Certified bond orders and charges of a seven-site cluster with nine bonds in the extended Hubbard model

The seven sites have one orbital each, and the nine bonds are 1–2–3–4–5, 1–3, 1–4, 1–6, 1–7 and 2–5. The Hamiltonian is H = −t Σ hᵢⱼ + U Σ nᵢ↑nᵢ↓ + V Σ (nᵢ − 1)(nⱼ − 1), where hᵢⱼ = Σσ (c†ᵢσ cⱼσ + h.c.) hops along a bond. Here t = 1, U = 3 and V = 1.5 on the bonds, so energies are in units of t.

Consider the lowest state of this finite lattice model with six electrons and total spin S = Sᶻ = 0, or the equal mixture if there are several. We bound its expectation values of 12 local operators X, such as h₁₆, n₅, n₆↑n₆↓ and S₁·S₆. A bond's order is ⟨hᵢⱼ⟩/2.

Bounds are rounded outwards (lower ones down, upper ones up, after a tiny safety margin that can shift even round values). Ratios and percentages come from the printed numbers.

The one-electron levels are −3.039, −0.886, 0 (three times), 1.590 and 2.335, so six free electrons leave an open shell, with two in the three orbitals at 0. A Lanczos vector of spin 0 over 1225 determinants shows that the lowest singlet has ⟨H⟩ ≤ −6.7224, against −6.4224 for the best determinant found, a correlation energy of 0.3000. So that singlet's ⟨X⟩ lies between the least and greatest values over all moments that obey its ceiling on ⟨H⟩, make ⟨A†B⟩ a positive semidefinite matrix, and have ⟨A†Z⟩ = 0 for Z = Σnᵢ − 6 and the total Sᶻ and S⁺. They are also invariant under spin rotations and the four permutations of the sites that preserve H. A and B run over 1, cᵢσ, nᵢ, nᵢ↑nᵢ↓, cᵢ↑cᵢ↓ and the spins Sᵢ and the families below, together with adjoints, spin-rotated images and i ↔ j.

level | added | moments | ⟨H⟩ ≥ | room under the ceiling | room/correlation energy | seconds for all X
1 | nᵢ↓cᵢ↑ on the 7 sites | 126 | −9.2595 | 2.5371 | 846% | 1.2
2 | c†c and cc on all 21 pairs (the D, Q and G conditions); Sᶻᵢcⱼ↑ + S⁻ᵢcⱼ↓ on the 9 bonds | 464 | −7.0014 | 0.2790 | 93% | 7.8
3 | nᵢcⱼ↑ on the 9 bonds; c†ⱼ↓cᵢ↑cᵢ↓ on the 9 bonds; Sᶻᵢcₖ↑ + S⁻ᵢcₖ↓ on the 10 pairs i, k two bonds apart | 1009 | −6.9239 | 0.2015 | 67% | 32
4 | stationarity conditions, ⟨[H, A†B]⟩ = 0, true of any eigenstate, for A and B of the form cᵢ↑ or nᵢ↓cᵢ↑ | 1021 | −6.9174 | 0.1950 | 65% | 36

Each end of each interval on ⟨X⟩ has its own verified certificate.

X | level 1 | level 2 | level 3 | level 4 | symmetry-averaged trial state
h₁₂ | [−0.65, 1.33] | [0.13, 0.84] | [0.184, 0.797] | [0.336, 0.660] | 0.461
h₁₃ | [−1.25, 2.00] | [0.01, 1.27] | [0.141, 1.192] | [0.272, 1.031] | 0.741
h₁₆ | [−0.46, 1.42] | [0.66, 1.29] | [0.728, 1.264] | [0.807, 1.202] | 1.089
h₂₃ | [−0.63, 1.42] | [0.40, 1.13] | [0.456, 1.083] | [0.575, 0.996] | 0.761
h₂₅ | [−0.58, 1.42] | [0.43, 1.18] | [0.510, 1.140] | [0.619, 1.055] | 0.930
h₁₆ − h₁₂ | [−1.37, 1.85] | [−0.08, 1.07] | [0.013, 0.997] | [0.197, 0.814] | 0.628
n₂ | [0.07, 1.86] | [0.24, 1.57] | [0.280, 1.501] | [0.331, 1.480] | 0.514
n₅ | [0.00, 1.99] | [0.22, 1.76] | [0.296, 1.717] | [0.341, 1.642] | 1.453
n₅↑n₅↓ | [−0.01, 0.99] | [−0.01, 0.79] | [0.001, 0.742] | [0.009, 0.672] | 0.550
n₆↑n₆↓ | [−0.01, 0.47] | [−0.001, 0.117] | [0.000, 0.101] | [0.008, 0.074] | 0.015
S₁·S₂ | [−0.67, 0.67] | [−0.15, 0.09] | [−0.123, 0.062] | [−0.113, 0.055] | −0.021
S₁·S₆ | [−0.73, 0.73] | [−0.31, 0.00] | [−0.263, −0.033] | [−0.232, −0.055] | −0.125

Level 3 proves that ⟨h₁₆⟩ > ⟨h₁₂⟩. Subtracting level 4's intervals of h₁₆ and h₁₂ would give [0.147, 0.866], 1.17 times as wide as bounding the difference itself. Stationarity narrows the intervals by 6% for n₂ up to 47% for h₁₂.

A worse trial state raises the ceiling. At level 3 the interval for h₁₂ then grows like this:

ceiling raised by | room | interval | width/√room
0 | 0.2015 | [0.184, 0.797] | 1.4
0.2 | 0.4015 | [0.054, 0.913] | 1.4
0.6 | 0.8015 | [−0.133, 1.064] | 1.3
3 | 3.2015 | [−0.759, 1.387] | 1.2

From the first row to the third, the width goes as the room to the power 0.48, near the ½ expected if the least energy at fixed ⟨X⟩ is quadratic in ⟨X⟩.